Onsager's bound for 20 ions in a round harmonic trap

20 classical point ions move in three dimensions: 8 of kind A (charge q = 1, stiffness s = 1) and 12 of kind B (charge q = 1, stiffness s = 3). A pair at distance r has the energy qq′/r, and the trap gives each particle qsρ²/2, where ρ is its distance from the centre. Enclose the lowest energy E₀.

Bounds are rounded outwards (lower ones down, upper ones up). Percentage gaps come from the printed bounds.

Onsager's idea is to smear each charge over a ball of radius a. By Newton's theorem that can only lower the repulsions, and it adds the self-energy 3q²/(5a). The result is a charged fluid, whose energy is convex in its density, so it can't lie below the fluid's equilibrium.

The fluid. A layer that encloses the charge y balances at ρ³ = y/s, and adds (3/2)(sy²)^(1/3) per unit charge, whose integral is 0.9(sy⁵)^(1/3). Stiffer kinds lie inside, with empty gaps between them.
kind | y | ρ | energy
B | 0 to 12 | 0 to 1.587 | 81.64
A | 12 to 20 | 2.289 to 2.714 | 76.02
The total is 157.66.

Smearing also raises a particle's trap energy by (3/10)qsa². The two costs are least at a³ = q/s, when the ball has the fluid's density, and then total 0.9q²/a. The table uses the unrounded a.
kind | a | cost each | cost in all
A | 1 | 0.9 | 7.20
B | 0.6934 | 1.29802 | 15.58
Subtracting 22.78 gives E₀ ≥ 134.88.

The best of 300 numerical descents gives 134.88 ≤ E₀ ≤ 137.61. Its particles lie at these ρ:
kind | fluid | crystal | 2a | median distance to the nearest particle of any kind
A | 2.29–2.71 | 8 at 2.42 | 2.00 | 1.60
B | 0.00–1.59 | 12 at 1.10–1.13 | 1.39 | 1.11

Overlapping balls account for 2.0% of the gap (uncertified, from unrounded values): 12 AB pairs within 1.69, the closest at 1.59 (under 0.1%) and 30 BB pairs within 1.39, the closest at 1.09 (2.0%). The rest is the smeared crystal's energy above the fluid's. Relative to the correlation energy, 20.05, by which the crystal undercuts the 157.66 of the fluid, the gap is 14%. Other shapes, each at its best size, do no better:
smearing | lower bound | gap
hollow spheres | 133.74 | 19%
Gaussian clouds | 134.11 | 17%
balls of one radius, 0.769 | 134.24 | 17%

By the virial theorem the trap holds a third of E₀, so in any ground state its energy is between 44.96 and 45.87.